A dilute three-dimensional Bose gas with three repulsive steps

Spinless bosons fill space, with ħ = mass = 1 and a pair potential v(r) that is 16 up to r = 0.1, 4 up to r = 0.6, 1 up to r = 1 and 0 beyond. We bound the ground-state energy per particle, e, in the thermodynamic limit, at the densities n = 0.00002, n = 5×10⁻⁸, n = 10⁻¹² and n = 10⁻¹⁸.

Bounds on e are rounded outwards (lower ones down, upper ones up), and the gaps between them come from the printed numbers. Each k² is rounded down.

Solve ∇²f = vf outwards, with sinh(κr)/r and cosh(κr)/r, κ = √v: κ = 4 gives f′/f = 0.5277 at r = 0.1, κ = 2 gives f′/f = 0.7392 at r = 0.6 and κ = 1 gives f′/f = 0.4554 at r = 1. Matching 1 − a/r gives the scattering length a = 0.4554/1.4554 = 0.3129. Energies marked * are in units of the dilute limit, 2πna. The mean field would give e* ≤ 1.769.

Dyson's lemma. If −∇²f + vf = k²f has f > 0 and f′ ≥ 0 up to R, then integrating along rays in the other particles' Voronoi cells gives H ≥ k²X/2, where X counts the particles with a neighbour within R. The others form a packing, so their share is at most √2/(nR³) (Hales), and e ≥ k²(1 − share)/2.

From above, take such an f with f′(b) just above 0, scaled to 1 from b on. Its product over pairs has e = (n/2)∫g(v − ½∇²ln f) (Jackson–Feenberg). The bracket is nonnegative, and as f ≤ 1 the pair distribution obeys g ≤ f²/(1 − h)², with h = n∫(1 − f²). So e ≤ e₂/(1 − h)², where e₂ = (n/2)∫(f′² + vf²).

Quantity | n = 0.00002 | n = 5×10⁻⁸ | n = 10⁻¹² | n = 10⁻¹⁸
na³ | 6.13×10⁻⁷ | 1.53×10⁻⁹ | 3.06×10⁻¹⁴ | 3.06×10⁻²⁰
R | 51 | 370 | 15000 | 1.5×10⁶
k² | 0.00000715 | 1.85×10⁻⁸ | 2.78×10⁻¹³ | 2.78×10⁻¹⁹
packed share | 0.533 | 0.558 | 0.419 | 0.419
e* ≥ | 0.0424 | 0.0415 | 0.0410 | 0.0410
b | 20 | 150 | 5000 | 500000
h | 0.00636 | 0.000886 | 0.0000197 | 1.97×10⁻⁷
e₂* | 1.01904 | 1.0025 | 1.0001 | 1.0000
e* ≤ | 1.0322 | 1.0043 | 1.0002 | 1.0001

Cells (Lieb–Yngvason). In Neumann cells of side ℓ, keep a share η of the kinetic energy, with gap Δ = ηπ²/(2ℓ²), and turn the rest into UX, with U = (1 − η)k²/2. In the constant state |0⟩ of p particles, let q be the chance that a pair is within R, and q₀ ≤ 1 its value without walls. Then ⟨X⟩ ≥ x = p(q/q₀)(1 − (1 − q₀)^(p−1)), and counting pairs gives ⟨X²⟩/⟨X⟩ ≤ w = min(p, p(p − 1)q[2 + (p − 2)(4q₀ + (p − 3)q)]/x). Since X ≥ X|0⟩⟨0|X/⟨X⟩, the cell's energy Eₚ is at least the smaller root of E² − (Δ + Uw)E + ΔUx, and E₁ = 0. If Eₚ ≥ μp − c up to a p at which Eₚ ≥ μp, superadditivity extends that to all p, and e ≥ μ − c/(nℓ³). The tables show a few p, and their x, w and Eₚ* use unrounded inputs.

n = 0.00002: ℓ = 53, R = 17, k² = 0.000197 and η = 0.29 give Δ* = 13.0, U* = 1.78 and q = 0.09360. Take μ* = 0.4349.
p | 2 | 6 | 10
x | 0.1872 | 2.132 | 4.996
w | 2.000 | 6.000 | 10.00
Eₚ* | 0.2655 | 2.304 | 4.365
Eₚ* − μ*p | −0.6043 | −0.3054 | 0.016
The worst of all p ≤ 10 is p = 2, so e* ≥ 0.4349 − 0.6043/2.97754, which certifies 0.231.

n = 5×10⁻⁸: ℓ = 490, R = 94, k² = 0.00000113 and η = 0.22 give Δ* = 46.0, U* = 4.48 and q = 0.02360. Take μ* = 0.7721.
p | 2 | 3 | 6 | 11 | 16
x | 0.04719 | 0.1395 | 0.6673 | 2.276 | 4.629
w | 2.000 | 2.150 | 2.924 | 5.432 | 9.728
Eₚ* | 0.1776 | 0.5219 | 2.428 | 7.464 | 12.36
Eₚ* − μ*p | −1.3666 | −1.7944 | −2.2046 | −1.0291 | 0.0064
The worst of all p ≤ 16 is p = 6, so e* ≥ 0.7721 − 2.2046/5.88245, which certifies 0.397.

n = 10⁻¹²: ℓ = 29000, R = 2700, k² = 4.77×10⁻¹¹ and η = 0.096 give Δ* = 287, U* = 11.0 and q = 0.003038. Take μ* = 1.348.
p | 2 | 12 | 24 | 51 | 78
x | 0.006075 | 0.3942 | 1.616 | 7.138 | 16.09
w | 2.000 | 2.450 | 3.840 | 10.64 | 23.07
Eₚ* | 0.06190 | 4.004 | 16.25 | 66.63 | 120.7
Eₚ* − μ*p | −2.6341 | −12.172 | −16.102 | −2.118 | 15.556
The worst of all p ≤ 78 is p = 24, so e* ≥ 1.348 − 16.102/24.389, which certifies 0.687.

n = 10⁻¹⁸: ℓ = 5×10⁶, R = 180000, k² = 1.6×10⁻¹⁶ and η = 0.029 give Δ* = 2910, U* = 39.5 and q = 0.0001876. Take μ* = 1.760.
p | 2 | 62 | 125 | 318 | 511
x | 0.0003752 | 0.7054 | 2.873 | 18.34 | 46.54
w | 2.000 | 2.727 | 4.971 | 21.57 | 53.48
Eₚ* | 0.01443 | 27.12 | 110.3 | 685.3 | 1534
Eₚ* − μ*p | −3.50557 | −82 | −109.7 | 125.62 | 634.64
The worst of all p ≤ 511 is p = 125, so e* ≥ 1.760 − 109.7/125, which certifies 0.882.

Result | n = 0.00002 | n = 5×10⁻⁸ | n = 10⁻¹² | n = 10⁻¹⁸
e* ≥, cells reoptimized for Temple's Ux(Δ − Uw)/(Δ − Ux) | 0.200 | 0.370 | 0.681 | 0.881
best gap/upper bound | 78% | 60% | 31% | 12%